Matching powers in a factorization for a linear rotor in an axial field

(a) A linear rotor has H = L² + V with V = −(1/2) cos θ − (3/4) cos²θ − (1/2) cos³θ − (1/4) cos⁴θ, in units of its rotational constant. E₀ is its lowest energy. Choose the factorization so as to cancel as much of V as possible. Does it give E₀ exactly?
(b) As in (a), with V = cos θ − (3/2) cos²θ − 2 cos³θ − 4 cos⁴θ.

Bounds are rounded outwards (lower ones down, upper ones up). Gaps and percentages come from the rounded numbers as printed.

(a) The ground state has no node, so work among functions of θ alone. Here ∇²ψ = ψ″ + ψ′ cot θ, with weight sin θ. With c = cos θ ∈ [−1, 1], V = −c⁴/4 − c³/2 − 3c²/4 − c/2.

For real W(θ), integrating ‖ψ′ + Wψ‖² by parts gives H = A†A + U, with A = d/dθ + W and U = V + div W − W², where div W = W′ + W cot θ. As A†A ≥ 0, E₀ ≥ inf U, and a number lies under U if the difference can be written with no negative term. Take W = (ac + b) sin θ, and cancel the coefficients in U of
  c⁴: a² − 1/4 = 0, take a = 1/2
  c³: 2ab − 1/2 = b − 1/2 = 0, so b = 1/2

With W = (c/2 + 1/2) sin θ,
  div W = 3c²/2 + c − 1/2 and W² = −c⁴/4 − c³/2 + c/2 + 1/4
  U = 3c²/4 − 3/4
  U + 3/4 = 3c²/4 ≥ 0
so E₀ ≥ −3/4 = −0.75, though not with equality, as U isn't constant.

It pays to cancel less. For W = (3c/8 + 3/8) sin θ,
  div W = 9c²/8 + 3c/4 − 3/8 and W² = −9c⁴/64 − 9c³/32 + 9c/32 + 9/64
  U = −7c⁴/64 − 7c³/32 + 3c²/8 − c/32 − 33/64
  U + 21/40 = −7c⁴/64 − 7c³/32 + 3c²/8 − c/32 + 3/320 = (5/192)(c − 3/5)² + c²(1 − c)(7c/64 + 21/64) + c²/48 ≥ 0
so E₀ ≥ −21/40 = −0.525.

Upper bound. The mean energy of any trial state is at least E₀. Take ψ = 1 + c/2, so that ψ′ = −(1/2) sin θ. Averaging over the normalized measure, ⟨cⁿ⁺²⟩/⟨cⁿ⟩ = (n + 1)/(n + 3) and odd moments vanish, so ⟨c²⟩ = 1/3, ⟨c⁴⟩ = 1/5 and ⟨c⁶⟩ = 1/7. Then
  norm = ⟨c²/4 + c + 1⟩ = 1/12 + 1 = 13/12
  kinetic = ⟨−c²/4 + 1/4⟩ = −1/12 + 1/4 = 1/6
  potential = ⟨−c⁶/16 − 3c⁵/8 − 15c⁴/16 − 11c³/8 − 5c²/4 − c/2⟩ = −1/112 − 3/16 − 5/12 = −103/168
and E₀ ≤ (1/6 − 103/168)/(13/12) = −75/182 < −0.4120.

A more flexible state does better. Take ψ = 1 + c/2 + 3c²/10, so that ψ′ = (−3c/5 − 1/2) sin θ. With ⟨c⁸⟩ = 1/9 as well,
  norm = ⟨9c⁴/100 + 3c³/10 + 17c²/20 + c + 1⟩ = 9/500 + 17/60 + 1 = 488/375
  kinetic = ⟨−9c⁴/25 − 3c³/5 + 11c²/100 + 3c/5 + 1/4⟩ = −9/125 + 11/300 + 1/4 = 161/750
  potential = ⟨−9c⁸/400 − 3c⁷/25 − 43c⁶/100 − 189c⁵/200 − 123c⁴/80 − 67c³/40 − 5c²/4 − c/2⟩ = −1/400 − 43/700 − 123/400 − 5/12 = −331/420
and E₀ ≤ (161/750 − 331/420)/(488/375) = −6021/13664 < −0.4406.

So −0.5250 ≤ E₀ ≤ −0.4406, a gap of 5.4% of the zero-point energy (1.56). Numerically (uncertified) E₀ ≈ −0.44406. On the same scale the lower bounds −0.7500 and −0.5250 miss it by 20% and 5.2%, and the upper bounds −0.4120 and −0.4406 by 2.1% and 0.22%.

(b) With c = cos θ ∈ [−1, 1], V = −4c⁴ − 2c³ − 3c²/2 + c.

Take W = (ac + b) sin θ, and cancel the coefficients in U of
  c⁴: a² − 4 = 0, take a = 2
  c³: 2ab − 2 = 4b − 2 = 0, so b = 1/2

With W = (2c + 1/2) sin θ,
  div W = 6c² + c − 2 and W² = −4c⁴ − 2c³ + 15c²/4 + 2c + 1/4
  U = 3c²/4 − 9/4
  U + 9/4 = 3c²/4 ≥ 0
so E₀ ≥ −9/4 = −2.25, though not with equality, as U isn't constant.

It pays to cancel less. For W = (11c/6 + 5/12) sin θ,
  div W = 11c²/2 + 5c/6 − 11/6 and W² = −121c⁴/36 − 55c³/36 + 51c²/16 + 55c/36 + 25/144
  U = −23c⁴/36 − 17c³/36 + 13c²/16 + 11c/36 − 289/144
  U + 51/25 = (c + 1/6)²[(1 − c)(23c/36 + 97/108) + 1/54] + (7c/972 + 41/5400) ≥ 0
so E₀ ≥ −51/25 = −2.04.

Upper bound. Take ψ = 1 + c/2, so that ψ′ = −(1/2) sin θ. Averaging over the normalized measure, ⟨cⁿ⁺²⟩/⟨cⁿ⟩ = (n + 1)/(n + 3) and odd moments vanish, so ⟨c²⟩ = 1/3, ⟨c⁴⟩ = 1/5 and ⟨c⁶⟩ = 1/7. Then
  norm = ⟨c²/4 + c + 1⟩ = 1/12 + 1 = 13/12
  kinetic = ⟨−c²/4 + 1/4⟩ = −1/12 + 1/4 = 1/6
  potential = ⟨−c⁶ − 9c⁵/2 − 51c⁴/8 − 13c³/4 − c²/2 + c⟩ = −1/7 − 51/40 − 1/6 = −1331/840
and E₀ ≤ (1/6 − 1331/840)/(13/12) = −1191/910 < −1.30.

A more flexible state does better. Take ψ = 1 + c + 2c², so that ψ′ = (−4c − 1) sin θ. With ⟨c⁸⟩ = 1/9 as well,
  norm = ⟨4c⁴ + 4c³ + 5c² + 2c + 1⟩ = 4/5 + 5/3 + 1 = 52/15
  kinetic = ⟨−16c⁴ − 8c³ + 15c² + 8c + 1⟩ = −16/5 + 5 + 1 = 14/5
  potential = ⟨−16c⁸ − 24c⁷ − 34c⁶ − 20c⁵ − 23c⁴/2 + c²/2 + c⟩ = −16/9 − 34/7 − 23/10 + 1/6 = −2762/315
and E₀ ≤ (14/5 − 2762/315)/(52/15) = −470/273 < −1.72.

So −2.04 ≤ E₀ ≤ −1.72, a gap of 6.9% of the zero-point energy (4.67). Numerically (uncertified) E₀ ≈ −1.831. On the same scale the lower bounds −2.25 and −2.04 miss it by 9.0% and 4.5%, and the upper bounds −1.30 and −1.72 by 11% and 2.4%.